Order of two Bloch levels at Γ in a hexagonal lattice with plane group p6

A particle in the infinite continuum has H = −∇² + V, with

V = −0.4 C₁ − 0.3 C₂
C₁ = cos(3x − 2y) + cos(2x + y) + cos(x − 3y)
C₂ = cos 3x + cos 3y + cos(3x − 3y)

The coordinates are the phases bᵢ·r of the cell's reciprocal basis, so ∇² = ∂x² + ∂x∂y + ∂y², with energies in units of ħ²b₁²/2m. Reciprocal vectors G = (h, j) have integer entries, and |G|² = h² + hj + j².

At Bloch vector k = (0, 0), sector A is odd under (x, y) → (y, −x + y). Sector B is even under (y, −x + y). Bound their lowest levels, E_A and E_B, and Δ = E_B − E_A.

Bounds are rounded outwards (lower ones down, upper ones up). Percentages, and bounds on Δ for this V, come from the printed numbers.

Term by term, V ≥ v = −(0.4×3 + 0.3×3) = −2.1.

Sector A has symmetrized waves of kinetic energy 1, 3, 4, …, of which 13 are needed.

function | kinetic energy t | mean square
f₁ = sin x − sin y − sin(x − y) | 1 | 3/2
f₂ = sin(2x − y) − sin(x − 2y) − sin(x + y) | 3 | 3/2
f₃ = sin 2x − sin 2y − sin(2x − 2y) | 4 | 3/2
f₄ = sin(3x − y) − sin(2x − 3y) − sin(x + 2y) | 7 | 3/2
f₅ = sin(3x − 2y) − sin(2x + y) − sin(x − 3y) | 7 | 3/2
f₆ = sin 3x − sin 3y − sin(3x − 3y) | 9 | 3/2
f₇ = sin(4x − 2y) − sin(2x − 4y) − sin(2x + 2y) | 12 | 3/2
f₈ = sin(4x − y) − sin(3x − 4y) − sin(x + 3y) | 13 | 3/2
f₉ = sin(4x − 3y) − sin(3x + y) − sin(x − 4y) | 13 | 3/2
f₁₀ = sin 4x − sin 4y − sin(4x − 4y) | 16 | 3/2
f₁₁ = sin(5x − 3y) − sin(3x + 2y) − sin(2x − 5y) | 19 | 3/2
f₁₂ = sin(5x − y) − sin(4x − 5y) − sin(x + 4y) | 21 | 3/2
f₁₃ = sin(5x − 4y) − sin(4x + y) − sin(x − 5y) | 21 | 3/2

C₁f₁ = (1/2) f₂ + (1/2) f₃ − (1/2) f₄ − (1/2) f₆ + (1/2) f₇ − (1/2) f₉
C₂f₁ = −(1/2) f₃ + (1/2) f₄ − (1/2) f₅ − (1/2) f₈ + (1/2) f₉ + (1/2) f₁₀
Vf₁ = −0.2 f₂ − 0.05 f₃ + 0.05 f₄ + 0.15 f₅ + 0.2 f₆ − 0.2 f₇ + 0.15 f₈ + 0.05 f₉ − 0.15 f₁₀
C₁f₂ = (1/2) f₁ + (1/2) f₃ − (1/2) f₄ − (1/2) f₈ + (1/2) f₁₀ + (1/2) f₁₁
C₂f₂ = f₂ − f₇ + (1/2) f₁₂ + (1/2) f₁₃
Vf₂ = −0.2 f₁ − 0.3 f₂ − 0.2 f₃ + 0.2 f₄ + 0.3 f₇ + 0.2 f₈ − 0.2 f₁₀ − 0.2 f₁₁ − 0.15 f₁₂ − 0.15 f₁₃

So f₁ has energy θ = 1, and squared couplings (after normalization) w₂ = 0.2² = 0.04, w₃ = 0.05² = 0.0025, w₄ = 0.05² = 0.0025, w₅ = 0.15² = 0.0225, w₆ = 0.2² = 0.04, w₇ = 0.2² = 0.04, w₈ = 0.15² = 0.0225, w₉ = 0.05² = 0.0025 and w₁₀ = 0.15² = 0.0225. Orthogonal to f₁ and f₂, H ≥ t + v ≥ 4 − 2.1 = 1.9. So E = 0.948 is a lower bound if the Schur complement of H − E on f₁ and f₂ is nonnegative. Each other function lowers that by at most the product of its couplings over t + v − E, which leaves 3/2 × [[a, b], [b, c]], with
a = 0.052 − 0.0025/0.952 − 0.025/3.952 − 0.04/5.952 − 0.04/8.952 − 0.025/9.952 − 0.0225/12.952 ≥ 0.0276
c = 1.752 − 0.04/0.952 − 0.04/3.952 − 0.09/8.952 − 0.04/9.952 − 0.04/12.952 − 0.04/15.952 − 0.045/17.952 ≥ 1.6776
|b| = |−0.2 − 0.01/0.952 − 0.01/3.952 + 0.06/8.952 − 0.03/9.952 − 0.03/12.952| ≤ 0.2117
As a > 0 and ac ≥ b², E_A ≥ 0.948. From above, f₁ + u f₂ has energy (1 − 0.4 u + 2.7 u²)/(1 + u²), and u = 0.12 gives E_A ≤ 0.977.

Sector B starts at t = 0, 1, 3, …, of which eleven are needed.

function | t | mean square
g₁ = 1 | 0 | 1
g₂ = cos x + cos y + cos(x − y) | 1 | 3/2
g₃ = cos 2x + cos 2y + cos(2x − 2y) | 4 | 3/2
g₄ = cos(3x − 2y) + cos(2x + y) + cos(x − 3y) | 7 | 3/2
g₅ = cos 3x + cos 3y + cos(3x − 3y) | 9 | 3/2
g₆ = cos(4x − 3y) + cos(3x + y) + cos(x − 4y) | 13 | 3/2
g₇ = cos(5x − 2y) + cos(3x − 5y) + cos(2x + 3y) | 19 | 3/2
g₈ = cos(5x − y) + cos(4x − 5y) + cos(x + 4y) | 21 | 3/2
g₉ = cos(6x − 2y) + cos(4x − 6y) + cos(2x + 4y) | 28 | 3/2
g₁₀ = cos(6x − 4y) + cos(4x + 2y) + cos(2x − 6y) | 28 | 3/2
g₁₁ = cos(6x − 5y) + cos(5x + y) + cos(x − 6y) | 31 | 3/2

C₁g₁ = g₄
C₂g₁ = g₅
Vg₁ = −0.4 g₄ − 0.3 g₅
C₁g₄ = (3/2) g₁ + g₄ + g₈ + (1/2) g₁₀
C₂g₄ = (1/2) g₂ + (1/2) g₃ + (1/2) g₆ + (1/2) g₇ + (1/2) g₉ + (1/2) g₁₁
Vg₄ = −0.6 g₁ − 0.15 g₂ − 0.15 g₃ − 0.4 g₄ − 0.15 g₆ − 0.15 g₇ − 0.4 g₈ − 0.15 g₉ − 0.2 g₁₀ − 0.15 g₁₁

Here θ = 0, and w₄ = 0.4²×(3/2) = 0.24 and w₅ = 0.3²×(3/2) = 0.135. Keeping g₁ and g₄, with E = −1.11 below 1 − 2.1:
a = 1.11 − 0.135/8.01 ≥ 1.093
c = 11.565 − 0.03375/0.01 − 0.03375/3.01 − 0.03375/12.01 − 0.03375/18.01 − 0.24/20.01 − 0.09375/27.01 − 0.03375/30.01 ≥ 8.157
b = −0.6
As a > 0 and ac ≥ b², E_B ≥ −1.11. From above, g₁ + u g₄ has energy (−1.2 u + 9.9 u²)/(1 + 1.5 u²), and u = 0.06 gives E_B ≤ −0.03.

So far −2.087 ≤ Δ ≤ −0.978, which already puts B lower. Now let P project on a sector's n functions of least kinetic energy, listed above or not. Ritz's upper bound ignores the rest. Schur's lower bound keeps the couplings to them, but lowers V to −2.1 among them. Aronszajn's lowers W = V + 2.1 ≥ 0 to WP(PWP)⁻¹PW, and also bounds the second level, which Temple's inequality needs.

sector | n | Ritz (upper) | Schur | Aronszajn | Temple | (upper − best lower)/splitting | time
A | 1 | 1.00 | 0.73 | 0.74 | −0.34 | 26% | 3 ms
A | 3 | 0.976 | 0.952 | 0.952 | 0.879 | 2.4% | 3 ms
A | 7 | 0.9634 | 0.9574 | 0.9575 | 0.9246 | 0.58% | 3 ms
A | 16 | 0.9583497 | 0.9583430 | 0.9583430 | 0.9582364 | 0.00066% | 4 ms
B | 1 | 0.00 | −1.11 | −1.11 | no bound | 110% | 3 ms
B | 3 | 0.000 | −0.069 | −0.066 | −0.468 | 6.5% | 4 ms
B | 7 | −0.05206 | −0.05227 | −0.05226 | −0.05575 | 0.020% | 4 ms
B | 16 | −0.052195 | −0.052244 | −0.052243 | −0.053579 | 0.0047% | 5 ms
B | 36 | −0.05224025 | −0.05224027 | −0.05224027 | −0.05224060 | 2.0×10⁻⁶% | 7 ms

Hence −1.01058997 ≤ Δ ≤ −1.01058325, and B is lower. Among all the levels at this k (uncertified), E_A is band 7 and E_B is band 1.

First-order perturbation theory gives Δ = −1. Second order gives 1 − 0.04/2 − 0.0025/3 − 0.025/6 − 0.04/8 − 0.04/11 − 0.025/12 − 0.0225/15 ≈ 0.9628 for A, which is provably too high, by about 0.44% of |Δ|. For B it gives 0 − 0.24/7 − 0.135/9 ≈ −0.0493, which is provably too high, by about 0.29% of |Δ|.

With λV in place of V, the two unrounded second-order sums predict Δ ≈ −1 − 0.01207 λ².

λ | predicted | certified Δ
−1 | −1.01 | [−1.02, −1.01]
0.25 | −1.00 | [−1.01, −1.00]
0.5 | −1.00 | [−1.01, −1.00]
1 | −1.01 | [−1.02, −1.01]
2 | −1.05 | [−1.04, −1.03]
4 | −1.19 | [−1.54, −1.53]